A two-dimensional donor in a lens-shaped cavity

Hard parabolas keep an electron to r + z < 6 and r − z < 8, with H = −½∇² − 1/r, in effective atomic units. Enclose E, the lowest level that is odd in y, in the continuum (y, z) plane.

Bounds are rounded outwards (lower ones down, upper ones up), as are the least and greatest ratios before they are added. Gaps come from the printed numbers.

The cavity runs from z = −4 to 3, so the free atom gives E ≥ −2/9. The disc of radius 3 about the nucleus fits inside, so a local-energy bound in it gives E ≤ 0.07982. The disc of radius 7 contains the cavity, so a local-energy bound in it gives E ≥ −0.2148.

With ξ = r + z, η = r − z and ψ = y f(ξ)g(η), r(H − ε)ψ/ψ = α(ξ) + β(η) − 1, where
  αf = −ξf″ − 1.5f′ − ½εξf,
  βg = −ηg″ − 1.5g′ − ½εηg.
For positive f and g that vanish at the wall, min α + min β ≥ 1 proves E ≥ ε, and max α + max β ≤ 1 proves E ≤ ε, since (H − ε)ψ/ψ then has one sign (Barta). Put ξ = 6t in f and η = 8t in g, with derivatives in t from now on. When a quotient's numerator and denominator are expanded in t^j(1 − t)^(n − j), it is a weighted mean of the ratios of their coefficients.

At ε = −0.2:
  αf = −(1/6)t f″ − 0.25f′ + 0.6t f, and a finite α needs f″(1) = −(3/2)f′(1),
  f = (1 − t)(11 − 13t + 8t² − 2t³) = 11 − 24t + 21t² − 10t³ + 2t⁴,
  α = (6 − 4.9t − 1.8t² + 4.8t³ − 1.2t⁴)/(11 − 13t + 8t² − 2t³),
  with ratios 6/11 ≈ 0.545, 19.1/31 ≈ 0.616, 19.5/35 ≈ 0.557, 10.5/19 ≈ 0.553, 2.9/4 ≈ 0.725.
  βg = −0.125t g″ − 0.1875g′ + 0.8t g, and a finite β needs g″(1) = −(3/2)g′(1),
  g = (1 − t)(14 − 22t + 19t² − 9t³ + 2t⁴) = 14 − 36t + 41t² − 28t³ + 11t⁴ − 2t⁵,
  β = (6.75 − 7.675t + 0.275t² + 8.325t³ − 7.2t⁴ + 1.6t⁵)/(14 − 22t + 19t² − 9t³ + 2t⁴),
  with ratios 6.75/14 ≈ 0.482, 26.075/48 ≈ 0.543, 37.075/71 ≈ 0.522, 30.6/56 ≈ 0.546, 13.325/23 ≈ 0.579, 2.075/4 ≈ 0.519.
Since 0.54 + 0.48 > 1, E ≥ −0.2.

At ε = −0.1:
  αf = −(1/6)t f″ − 0.25f′ + 0.3t f,
  f = (1 − t)(9 − 7t + 2t²) = 9 − 16t + 9t² − 2t³,
  α = (4 − 0.8t − 2.1t² + 0.6t³)/(9 − 7t + 2t²),
  with ratios 4/9 ≈ 0.4444, 11.2/20 ≈ 0.5600, 8.3/15 ≈ 0.5533, 1.7/4 ≈ 0.4250.
  βg = −0.125t g″ − 0.1875g′ + 0.4t g,
  g = (1 − t)(11 − 13t + 9t² − 4t³ + t⁴) = 11 − 24t + 22t² − 13t³ + 5t⁴ − t⁵,
  β = (4.5 − 4.85t + 2.6125t² + 0.1625t³ − 1.6t⁴ + 0.4t⁵)/(11 − 13t + 9t² − 4t³ + t⁴),
  with ratios 4.5/11 ≈ 0.4091, 17.65/42 ≈ 0.4202, 28.2125/67 ≈ 0.4211, 23.9/55 ≈ 0.4345, 9.6625/23 ≈ 0.4201, 1.225/4 ≈ 0.3063.
Since 0.560 + 0.435 < 1, E ≤ −0.1.

Polynomials fitted to flatten α and β do better, and are checked exactly. Numerical solutions guide the fits and each ε. The ranges are taken at ε ≈ E, and gaps are relative to the free level's binding 2/9. Degrees 2 and 3 gave no enclosure.
degree | range of α | range of β | lower | upper | relative gap | seconds
4 | 0.027 | 0.049 | −0.196 | −0.134 | 0.28 | 0.2
6 | 2.2e-4 | 7.5e-4 | −0.15090 | −0.15032 | 0.0026 | 0.1
8 | 9.7e-7 | 5.7e-6 | −0.1505835 | −0.1505795 | 1.8e-5 | 0.1
11 | 1.0e-10 | 1.4e-9 | −0.15058146724 | −0.15058146637 | 3.9e-9 | 0.2
α and β approach the separation constants 0.5336 and 0.4664 (uncertified).

Varying the limit on r + z:
limit on r + z | lower | upper
4.2 | −0.06180 | −0.06179
5.4 | −0.13035 | −0.13034
6 | −0.15059 | −0.15058
8.4 | −0.18941 | −0.18940